Lower bounds from smaller clusters, for charges (−2, −3, +3, +2) of masses (10, 10, 5, 1) in a plane

Four point charges move in a continuous plane, with H = Σ pᵢ²/2mᵢ + Σᵢ<ⱼ qᵢqⱼ/rᵢⱼ and ħ = 1. Particles 1 to 4 have charges −2, −3, +3, +2 and masses 10, 10, 5, 1. E is the bottom of the spectrum, at zero total momentum. Labels such as 13 name groups of particles. Bound E by splitting H.

Bounds are rounded outwards (lower ones down, upper ones up). Gaps, and percentages of them, come from the printed numbers.

If H is split into pieces, E is at least the sum of their ground energies. An attraction −g/r with kinetic energy νk²/2, where the momentum k is conjugate to the separation, has the ground energy −2g²/ν. An isolated pair has ν = 1/mᵢ + 1/mⱼ:
attracting pairs | g | ν | energy alone
13 | 6 | 0.3 | −240
14 | 4 | 1.1 | −29.09
23 | 9 | 0.3 | −540
24 | 6 | 1.1 | −65.45

Drop the repulsions (12, 34) and divide each particle's kinetic energy equally among its attractions. Rounded down, the pairs get ν₁₃ = ν₂₃ = 0.15; ν₁₄ = ν₂₄ = 0.55, so E ≥ −2[36/0.15 + 16/0.55 + 81/0.15 + 36/0.55] ≥ −1749.1. Better, particle 1 gives all to 13; 2 gives all to 23; 3 gives 0.3 to 13 and 0.7 to 23; 4 gives 0.4 to 14 and 0.6 to 24. Then ν₁₃ = 0.16; ν₁₄ = 0.4; ν₂₃ = 0.24; ν₂₄ = 0.6, and E ≥ −2[36/0.16 + 16/0.4 + 81/0.24 + 36/0.6] = −1325.0.

At zero total momentum p₁ can be eliminated, and any combination Σcₙpₙ with cⱼ − cᵢ = 1 (and c₁ = 0) is conjugate to the separation of i and j. A semidefinite program picks
k₁₃ = 0.706p₂ + p₃ + 0.479p₄, ν₁₃ = 0.235
k₁₄ = 0.072p₂ + 0.059p₃ + p₄, ν₁₄ = 0.446
k₂₃ = −0.528p₂ + 0.472p₃ − 0.163p₄, ν₂₃ = 0.278
k₂₄ = −0.057p₂ − 0.029p₃ + 0.943p₄, ν₂₄ = 0.664
To three decimals, Σνk² is 0.199p₂² + 0.299p₃² + 1.098p₄² + 0.199p₂·p₃ + 0.2p₂·p₄ + 0.199p₃·p₄, and twice the kinetic energy is 0.2p₂² + 0.3p₃² + 1.1p₄² + 0.2p₂·p₃ + 0.2p₂·p₄ + 0.2p₃·p₄. Unrounded, the latter minus the former is positive semidefinite. So E ≥ −2[36/0.235 + 16/0.446 + 81/0.278 + 36/0.664] ≥ −1069.3.

A triple can also keep part of a repulsion. Each takes a positive part of the kinetic form, which fixes its three ν (rounded here, with their shares of the isolated values; the rest of each is spent in triples that lack that pair). Its energy is at least inf (hφ)/φ for its Hamiltonian h and any φ > 0 (Barta). Here log φ is a polynomial of 255 terms in compactified distances, and Bernstein expansions verify the infimum. With optimized shares:
134: potential −0.36/r₁₃ − 3.44/r₁₄ + 0.66/r₃₄, with ν₁₃ = 0.03065 (10%), ν₁₄ = 0.67167 (61%), ν₃₄ = 0.50422 (42%). Its pair 14 alone would have −35.24, and the triple is above −35.69.
234: potential −2.43/r₂₃ − 5.94/r₂₄ + 5.34/r₃₄, with ν₂₃ = 0.08064 (27%), ν₂₄ = 0.46580 (42%), ν₃₄ = 0.35292 (29%). Its pair 24 alone would have −151.5, and the triple is above −153.34.
123: potential −5.64/r₁₃ − 6.57/r₂₃ + 6/r₁₂, with ν₁₃ = 0.2571 (86%), ν₂₃ = 0.2193 (73%), ν₁₂ = 0.1161 (58%). Its pair 23 alone would have −393.7, and the triple is above −398.90.
124: potential −0.56/r₁₄ − 0.06/r₂₄, with ν₁₄ = 0.12375 (11%), ν₂₄ = 0.09728 (8.8%), ν₁₂ = 0.00233 (1.2%). Its pair 14 alone would have −5.07, and the triple is above −5.99.
So E ≥ −35.69 − 153.34 − 398.90 − 5.99 ≥ −594.0.

From above, 200 correlated Gaussians give E ≤ −574.4, in ball arithmetic. Relative to that energy:
pieces | E ≥ | gap | seconds
pairs, equal shares | −1749.1 | 205% | –
pairs, tuned shares | −1325.0 | 131% | –
pairs, mixed momenta | −1069.3 | 86% | 0.04
triples | −594.0 | 3.4% | 110
Thus −594.0 ≤ E ≤ −574.4, from the row for triples. Triples close 96% of the gap that pairs leave.

The rest is uncertified. The triples' own trial energies add up to −588.8, so up to about 27% of their gap comes from bounding them, and the rest from the splitting. With the repulsions dropped, the best triples would give about −1030. In the Gaussian state the repulsion is 128 (12) and 67.8 (34), or 40% of the pairs' gap of 494.9. Each triple's mean in that state exceeds its bound. The last column is the loss, relative to |E|, of the best splitting without that triple and its copies.
triple | mean | excess, over all copies | loss without it
134 | −31.05 | 4.64 | under 0.5%
234 | −143.87 | 9.47 | 13%
123 | −394.30 | 4.60 | 52%
124 | −5.27 | 0.72 | under 0.5%

The relaxations' optimal ⟨1/r⟩, beside the Gaussian state's:
pairs | coupling | pairs' optimum | triples' optimum | Gaussians
12 | +6 | dropped | 23 | 21.3
13 | −6 | 102 | 33 | 27.9
14 | −4 | 35.9 | 19 | 14.8
23 | −9 | 129 | 110 | 116
24 | −6 | 36.1 | 15 | 11.9
34 | +6 | dropped | 11 | 11.3